Raising a lower bound with batches of operators: 7 electrons in 6 orbitals of CH₂=N···H···H with H1 1.14 Å from N and 1.17 Å from H6

The reacting complex CH₂=N···H···H, with H1 1.14 Å from N and 1.17 Å from H6, in a straight line. It lies in the xy plane. Bond lengths in Å: N–C 1.25. We keep 7 electrons in 6 localized ROHF/cc-pVDZ orbitals of the doublet, and freeze the other 10. Filled in the mean field: 1 = sp(N), 2 = σ(H1–N), 3 = πz(N–C). Half filled: 4 = p(N) − s(H6). Empty: 5 = πz*(N–C), 6 = σ*(H1–N).

Let a_p and b_p remove an up and a down electron from orbital p, and E_pq = a_p†a_q + b_p†b_q. Then H = Σ h_pq E_pq + ½ Σ (pq|rs) (E_pq E_rs − δ_qr E_ps) is defined by these rounded integrals, with h_pq = h_qp and (pq|rs) = (qp|rs) = (rs|pq). Any others are set to zero. That can drop small repulsion integrals. With that and the rounding, this H is only a model of the active space. Energies are in millihartree.
h11 = −3424, h22 = −3483, h33 = −2912, h44 = −2137, h55 = −2550, h66 = −2534, h12 = −225, h14 = 48, h16 = 126, h24 = −343, h26 = 283, h35 = −586, h46 = 427
(11|11) = 751, (11|22) = 484, (11|33) = 474, (11|44) = 265, (11|55) = 478, (11|66) = 478, (22|22) = 668, (22|33) = 414, (22|44) = 374, (22|55) = 407, (22|66) = 632, (33|33) = 504, (33|44) = 237, (33|55) = 505, (33|66) = 394, (44|44) = 554, (44|55) = 231, (44|66) = 409, (55|55) = 541, (55|66) = 390, (66|66) = 646
(12|12) = 31, (13|13) = 36, (14|14) = 16, (15|15) = 45, (16|16) = 31, (23|23) = 18, (24|24) = 67, (25|25) = 17, (26|26) = 153, (34|34) = 3, (35|35) = 151, (36|36) = 11, (45|45) = 3, (46|46) = 70, (56|56) = 14
(11|12) = 29, (11|14) = −42, (11|16) = −26, (11|24) = 99, (11|26) = −114, (11|35) = 161, (11|46) = −98, (22|12) = 42, (22|14) = 10, (22|16) = −44, (22|24) = 80, (22|26) = 11, (22|35) = 118, (22|46) = −76, (33|12) = 5, (33|14) = −25, (33|16) = −7, (33|24) = 78, (33|26) = −77, (33|35) = 44, (33|46) = −74, (44|14) = 37, (44|16) = −5, (44|24) = −72, (44|26) = 21, (44|35) = 41, (44|46) = 81, (55|12) = 10, (55|14) = −24, (55|16) = −12, (55|24) = 79, (55|26) = −82, (55|35) = 16, (55|46) = −75, (66|12) = 32, (66|14) = 11, (66|16) = −39, (66|24) = 50, (66|26) = 32, (66|35) = 116, (66|46) = −58
(12|14) = 12, (12|16) = −27, (12|24) = 13, (12|26) = −9, (12|35) = 19, (12|46) = −8, (13|15) = 38, (13|23) = 10, (13|25) = 12, (13|36) = −7, (13|56) = −10, (14|16) = −13, (14|24) = −16, (14|26) = 14, (14|35) = −5, (14|46) = 17, (15|23) = 13, (15|25) = 15, (15|36) = −9, (15|45) = 2, (15|56) = −13, (16|24) = −9, (16|26) = 5, (16|35) = −18, (16|46) = 9, (23|25) = 17, (23|34) = 6, (23|36) = −11, (23|45) = 6, (23|56) = −13, (24|26) = −51, (24|35) = 33, (24|46) = −55, (25|34) = 6, (25|36) = −12, (25|45) = 6, (25|56) = −14, (26|35) = −43, (26|46) = 31, (34|36) = −5, (34|45) = 3, (34|56) = −5, (35|46) = −31, (36|45) = −5, (36|56) = 12, (45|56) = −5

E₀ is the lowest energy of this finite-basis H for 7 electrons with total spin 1/2. ⟨H⟩ is linear in the moments γ_pq = ⟨E_pq⟩ and Γ(pq|rs) = ⟨E_pq E_rs⟩ − δ_qr γ_ps, the spin-free one- and two-electron reduced density matrices (RDMs). As H is real, we can take the state to be real, with γ_pq = γ_qp and Γ(pq|rs) = Γ(rs|pq) = Γ(qp|sr). Minimizing ⟨H⟩ over all values of the moments that meet a chosen set of necessary conditions is a semidefinite program, and gives a lower bound (the variational 2-RDM method, or bootstrap).

Our operators are the excitations E_pq, the triplet excitations M_pq = √6 b_p†a_q, the singlet pairs S_pq = b_q a_p + b_p a_q, the triplet pairs T_pq = √6 a_q a_p, the hole pairs S† and T†, and c_p = √2 a_p and c†. The square roots only clear fractions. Averaging a state over all directions of its spin leaves γ and Γ unchanged, so we always do so, for trial states too. Then γ and Γ determine the averages of our operators' products.

The N-representability conditions that we impose are:
- Sum rules, two for the number of electrons and one for the total spin: Σ γ_pp = 7, Σ_r Γ(pq|rr) = 6γ_pq and Σ Γ(pq|qp) = −12.
- Box bounds: 0 ≤ γ_pp ≤ 2, 0 ≤ Γ(pp|qq) ≤ 4, and any other γ is within ±1 and Γ within ±2.
- ⟨A†A⟩ ≥ 0 for each single operator A above.
- The square O†O has ⟨O†O⟩ ≥ 0 for every real combination O of the operators in a chosen basis, so that their moment matrix ⟨A†B⟩ is positive semidefinite. It has a block for each type of operator, and the constant 1 counts as type E. Complete blocks give the P (S, T), Q (S†, T†) and G (E, M) conditions.

This H is small enough to diagonalize, so we do that first. To make a trial state, we take the main kets of the exact lowest state, and optimize and round their amplitudes. This trial state, which we don't normalize, gives an upper bound. In its kets, pq creates the singlet pair a_p†b_q† + a_q†b_p†, pp creates a_p†b_p†, and a lone p creates a_p†.
ψ = 200|11 22 33 4⟩ − 39|11 22 55 4⟩ − 17|11 33 66 4⟩ − 15|11 33 46 2⟩ + 9|11 33 44 2⟩ − 8|11 33 44 6⟩ − 8|22 33 44 1⟩ + 7|22 33 46 1⟩ − 7|22 33 55 4⟩ − 6|11 26 33 4⟩ + 4|11 22 45 3⟩ + 4|11 55 66 4⟩ − 3|11 22 33 6⟩ + 3|11 22 35 6⟩ − 3|11 23 44 5⟩ − 3|11 23 56 4⟩ + 3|11 33 66 2⟩ + 3|11 35 44 2⟩ + 3|16 22 33 4⟩ − 3|22 33 66 4⟩ + 3|26 33 44 1⟩ + 2|11 26 35 4⟩ + 2|11 46 55 2⟩ − 2|13 22 56 4⟩ − |12 33 66 4⟩
Its energy is U ≈ −12927.890, and its correlation energy, counted from its first ket, is 60. The orbitals hold 1.99, 1.97, 1.92, 1.01, 0.08 and 0.03 electrons. By the gap we mean U minus the lower bound, and by a gain or loss a rise or fall of the lower bound. We also solve with complete blocks beforehand, and use that bound and E₀ to judge our progress and decide when to stop.

We start with these operators in the basis:
Complete blocks: E, S, S†
The bound is then −12958.0.

For a large molecule, one solve for each operator is too slow, so here we add batches of up to 8. A candidate is an operator or small group that would give its block a negative eigenvalue at the minimizer, and its square is that of the lowest eigenvector. In each round we shortlist up to 80 candidates, by cheap estimates that use ψ. Choices are made before rounding, and ties or very near ties are broken arbitrarily. Gains, losses and computed bounds follow from the rounded gaps, so a very small gain or loss shows as zero. Moments, matrix entries, weights and other diagnostics are each rounded from unrounded values, so they can disagree in the last digits, or show as zero when small. Numbers are computed in floating point unless they are called proved. Proved bounds are rounded outwards, and the windows between them come from the printed numbers, as do percentages. By the minimizer we mean the optimal moments, taken near their analytic centre if they aren't unique.

If a square averages to −v at the minimizer, forcing it up to zero should raise the bound by about kv²/2, where k is its stiffness. A new operator often gains more than that, since it allows other squares too. One extra solve gives the stiffness of every square: 1/k = gᵀ(∇²Φ)⁻¹g, where g is the gradient of that average with respect to the independent moments, and Φ = −μ Σ log det is the interior-point solver's barrier, summed over the blocks and scalar inequalities, at the central path's point with μ = gap/200.

Candidates can overlap, if they push the minimizer the same way. With C_ij = g_iᵀ(∇²Φ)⁻¹g_j, the overlap of two is C_ij/√(C_ii C_jj), and a batch's joint estimate is the maximum of w·v − wᵀCw/2 over weights w ≥ 0. We fill batches in several ways: by violation per operator, by estimate per operator, by whatever adds most to the joint estimate per operator, and by estimate within each of the two most promising blocks, if that gives a full batch that is new. To offset the factors √6, we divide the violations in blocks M, T and T† by 3 before comparing them. We then solve again for each batch and keep the best. The gains of single candidates and pairs are shown only for comparison, and the pairs are mostly those with the lowest and highest overlaps.

The dual solution is a certificate: it writes ⟨H⟩ as the bound plus nonnegative terms, such as weighted squares. A term's slack is its value in ψ, so the slacks add up to the gap and show where the bound, or ψ, falls short. In a tight certificate, an operator's square can therefore have a large weight only if the operator nearly annihilates ψ. A certificate's split into squares isn't unique, so squares that we quote in different places can come from different splits.

Round 1. The gap is 30.1.
Terms with most slack, taking at most one from each block: the square of E11 − 0.8 E26 + 0.76 E55 − 4.11 + … with weight 135 has 3.9; the square of S34† − 0.85 S25† + 0.26 S15† + 0.18 S45† + … with weight 31 has 2.0; the square of S36 + 0.52 S45 − 0.15 S56 + 0.15 S25 + … with weight 44 has 1.7.
The candidates in any of the batches:
add | lowest eigenvector of the enlarged matrix | eigenvalue −v | eigenvector's square in ψ | k | kv²/2 | gain
M12, M22 | 0.8 M22 + 0.6 M12 | −0.11 | 0.021 | 440 | 2.7 | 4.4
M26, M44, M62 | M26 + 0.1 M44 − 0.1 M62 | −0.10 | 0.032 | 1100 | 5.5 | 6.8
T26, T46 | 0.7 T26 + 0.7 T46 | −0.040 | 0.014 | 950 | 0.8 | 1.4
T16†, T26† | 0.8 T26† + 0.6 T16† | −0.088 | 0.013 | 710 | 2.7 | 4.7
Some pairs of them:
one | other | overlap | gain from both
M12, M22 | T26, T46 | 0.06 | 6.2
M12, M22 | T16†, T26† | 0.84 | 4.7
M26, M44, M62 | T26, T46 | 0.01 | 7.6
M26, M44, M62 | T16†, T26† | 0.31 | 9.0
The batches:
filled by | candidates | sum of estimates | joint estimate | gain
most violated | M12, M22; T16†, T26†; M26, M44, M62 | 10.9 | 6.2 | 9.5
highest estimates | M26, M44, M62; T16†, T26†; M12, M22 | 10.9 | 6.2 | 9.5
best joint estimate | M26, M44, M62; M12, M22; T26, T46 | 9.0 | 6.8 | 10.0
We keep M12, M22, M26, M44, M62, T26 and T46. To see why M26 and M62 go together, note that M26|11 33 66 4⟩ = −M62|11 22 33 4⟩. These kets have amplitudes −17 and 200 in ψ, so they cancel in M26 − 0.085 M62. Its square averages to 0.023 in ψ, against 0.065 for M26 alone. The new certificate has M62 in the square of M26 − 0.11 M62 − 0.1 M12 + 0.1 M22 + …, with weight 96, and its cross terms with M62 supply 61 of the coefficient 153 of Γ(26|26) in ⟨H⟩.

Round 2. The gap is 20.06.
Terms with most slack: the square of E26 − 0.99 E35 − 0.95 E11 + 4.28 + … with weight 110 has 1.7; the square of S34† − 0.77 S25† + 0.46 S15† + 0.32 S23† + … with weight 23 has 1.4; the square of S36 + 0.76 S45 − 0.2 S56 + 0.12 S25 + … with weight 25 has 1.2.
The candidates in any of the batches:
add | eigenvector | −v | in ψ | k | kv²/2 | gain
M13, M23, M31 | 0.8 M13 + 0.6 M23 + 0.3 M31 | −0.044 | 0.023 | 520 | 0.50 | 0.84
M16 | 0.7 M26 − 0.6 M16 + 0.2 M22 + 0.1 M44 + … | −0.010 | 0.017 | 1200 | 0.06 | 0.25
M33 | 0.7 M33 + 0.6 M22 + 0.5 M12 + 0.1 M26 + … | −0.031 | 0.010 | 670 | 0.32 | 0.89
M35, M53 | 0.7 M26 − 0.7 M35 + 0.2 M53 − 0.1 M62 + … | −0.10 | 0.030 | 170 | 0.85 | 1.42
M42 | M26 − 0.2 M22 + 0.1 M12 + 0.07 M42 + … | −0.0063 | 0.011 | 7000 | 0.14 | 0.45
M53 | M26 − 0.1 M62 + 0.09 M44 + 0.06 M53 + … | −0.019 | 0.021 | 3000 | 0.54 | 1.01
M55 | 0.9 M55 − 0.4 M22 + 0.2 M26 + 0.09 M12 + … | −0.013 | 0.019 | 320 | 0.03 | 0.15
M66 | 0.8 M66 + 0.5 M22 + 0.4 M12 + 0.09 M26 + … | −0.0079 | 0.032 | 2200 | 0.07 | 0.33
T35 | 0.7 T26 − 0.6 T35 + 0.5 T46 | −0.013 | 0.013 | 1000 | 0.08 | 0.24
T15†, T25†, T36† | 0.8 T15† + 0.6 T25† − 0.2 T36† | −0.037 | 0.017 | 740 | 0.51 | 0.95
T16†, T26† | 0.7 T26† + 0.7 T16† | −0.012 | 0.011 | 3000 | 0.22 | 0.51
Some pairs of them:
one | other | overlap | gain from both
M13, M23, M31 | T15†, T25†, T36† | 0.76 | 1.03
M16 | M66 | −0.25 | 0.89
M33 | M53 | 0.44 | 1.35
The batches:
filled by | candidates | sum of estimates | joint estimate | gain
most violated | M35, M53; M33; M13, M23, M31; M55; T35 | 1.78 | 1.3 | 2.80
highest estimates | M53; M33; M13, M23, M31; T15†, T25†, T36† | 1.87 | 0.88 | 1.79
best joint estimate | M53; M42; T16†, T26†; T35; M16; M55; M33 | 1.39 | 1.4 | 3.81
block M only | M53; M33; M13, M23, M31; M42; M66; M16 | 1.63 | 1.2 | 3.12
We keep M16, M33, M42, M53, M55, T35, T16† and T26†.

Round 3. The gap is 16.25.
The candidates in any of the batches:
add | eigenvector | −v | in ψ | k | kv²/2 | gain
M11 | 0.6 M33 + 0.4 M11 + 0.4 M22 − 0.4 M16 + … | −0.010 | 0.0090 | 820 | 0.04 | 0.15
M21 | 0.5 M12 + 0.4 M16 + 0.4 M55 + 0.3 M21 + … | −0.012 | 0.027 | 970 | 0.07 | 0.33
M24 | 0.6 M33 + 0.5 M55 + 0.4 M24 + 0.4 M12 + … | −0.012 | 0.015 | 630 | 0.05 | 0.16
M35 | 0.7 M35 − 0.6 M26 − 0.3 M16 − 0.2 M53 + … | −0.042 | 0.0085 | 330 | 0.29 | 0.43
M35, M46 | 0.6 M35 − 0.5 M46 − 0.4 M26 − 0.3 M16 + … | −0.066 | 0.020 | 470 | 1.0 | 1.35
M46 | 0.7 M46 + 0.6 M16 + 0.3 M26 + 0.3 M12 + … | −0.023 | 0.023 | 660 | 0.17 | 0.33
M61 | 0.9 M16 − 0.3 M26 + 0.1 M12 − 0.05 M61 + … | −0.013 | 0.017 | 1300 | 0.11 | 0.30
M64 | 0.9 M16 + 0.2 M26 + 0.2 M12 − 0.04 M64 + … | −0.0058 | 0.016 | 1300 | 0.02 | 0.08
M66 | 0.8 M66 − 0.6 M16 − 0.3 M33 + 0.1 M55 + … | −0.024 | 0.030 | 680 | 0.20 | 0.39
T24† | 0.8 T26† − 0.5 T24† + 0.3 T16† | −0.0050 | 0.010 | 2500 | 0.03 | 0.12
T35† | 0.7 T35† − 0.5 T16† − 0.5 T26† | −0.016 | 0.0050 | 1800 | 0.23 | 0.43
Some pairs of them:
one | other | overlap | gain from both
M11 | M61 | 0.42 | 0.41
M11 | T24† | −0.19 | 0.29
M24 | M35 | 0.13 | 0.66
M61 | M64 | 0.75 | 0.38
The batches:
filled by | candidates | sum of estimates | joint estimate | gain
most violated | M35; M66; M46; T35†; M61; M21; M24; M11 | 1.16 | 1.0 | 3.62
highest estimates | M35, M46; T35†; M66; M61; M21; M24; M11 | 1.70 | 1.7 | 3.62
best joint estimate | M35, M46; M66; T35†; M21; M61; M24; T24† | 1.69 | 1.7 | 3.36
block M only | M35, M46; M66; M61; M21; M24; M11; M64 | 1.49 | 1.4 | 3.83
We keep M11, M21, M24, M35, M46, M61, M64 and M66.

With 23 operators added, the bound is −12940.31 and the gap is 12.42. We stop here, because little is left to gain in this way.

To judge what completing one block would gain, we can add up kv²/2 over the negative eigenvectors that it would have at the last minimizer:
block | lowest eigenvalue | Σ kv²/2 | gain
M | −0.018 | 0.19 | 0.42
T | −0.0034 | 0.02 | 0.06
T† | −0.011 | 0.15 | 0.43
Completing every block, which gives all of P, Q and G, would leave a gap of 11.56. Adding the T1 and T2 conditions as well, ⟨O†O + OO†⟩ ≥ 0 for every cubic O, would leave 2.977.

The sum-of-squares certificate for the conditions that we chose, rounded to rational numbers and verified in exact arithmetic, proves E₀ ≥ −12940.32. These are some of its main squares:
weight | operator | slack
246 | E55 + 0.97 E33 + 0.75 E11 − 4.19 + … | 1.1
206 | E35 + 0.32 E11 + 0.29 E66 − 1.19 + … | 0.9
143 | E22 + 0.98 E66 + 0.44 E24 − 2.57 + … | 0.5
137 | E26 + 0.35 E16 + 0.27 E12 + 0.35 + … | 0.4
135 | M26 − 0.24 M16 + 0.2 M66 + 0.11 M44 + … | 1.1
25 | M35 + 0.48 M55 − 0.31 M46 − 0.28 M16 + … | 0.4
The sum E33 + E55 counts the electrons in πz(N–C) and πz*(N–C) together, and that number fluctuates much less than its parts: its variance is 0.0046 in ψ, against 0.15 for E55 alone.
The sum E22 + E66 counts the electrons in σ(H1–N) and σ*(H1–N) together, and that number fluctuates much less than its parts: its variance is 0.0085 in ψ, against 0.047 for E22 alone.
Since E26 takes an electron from the nearly empty σ*(H1–N), it nearly annihilates ψ, and its square averages to only 0.019 there.

With the trial state, we have proved −12940.32 ≤ E₀ ≤ −12927.88, a window of 12.44, or 21% of ψ's correlation energy. Our earlier diagonalization gave E₀ ≈ −12929.44, so the lower bound is off by 10.88 and the upper by 1.56.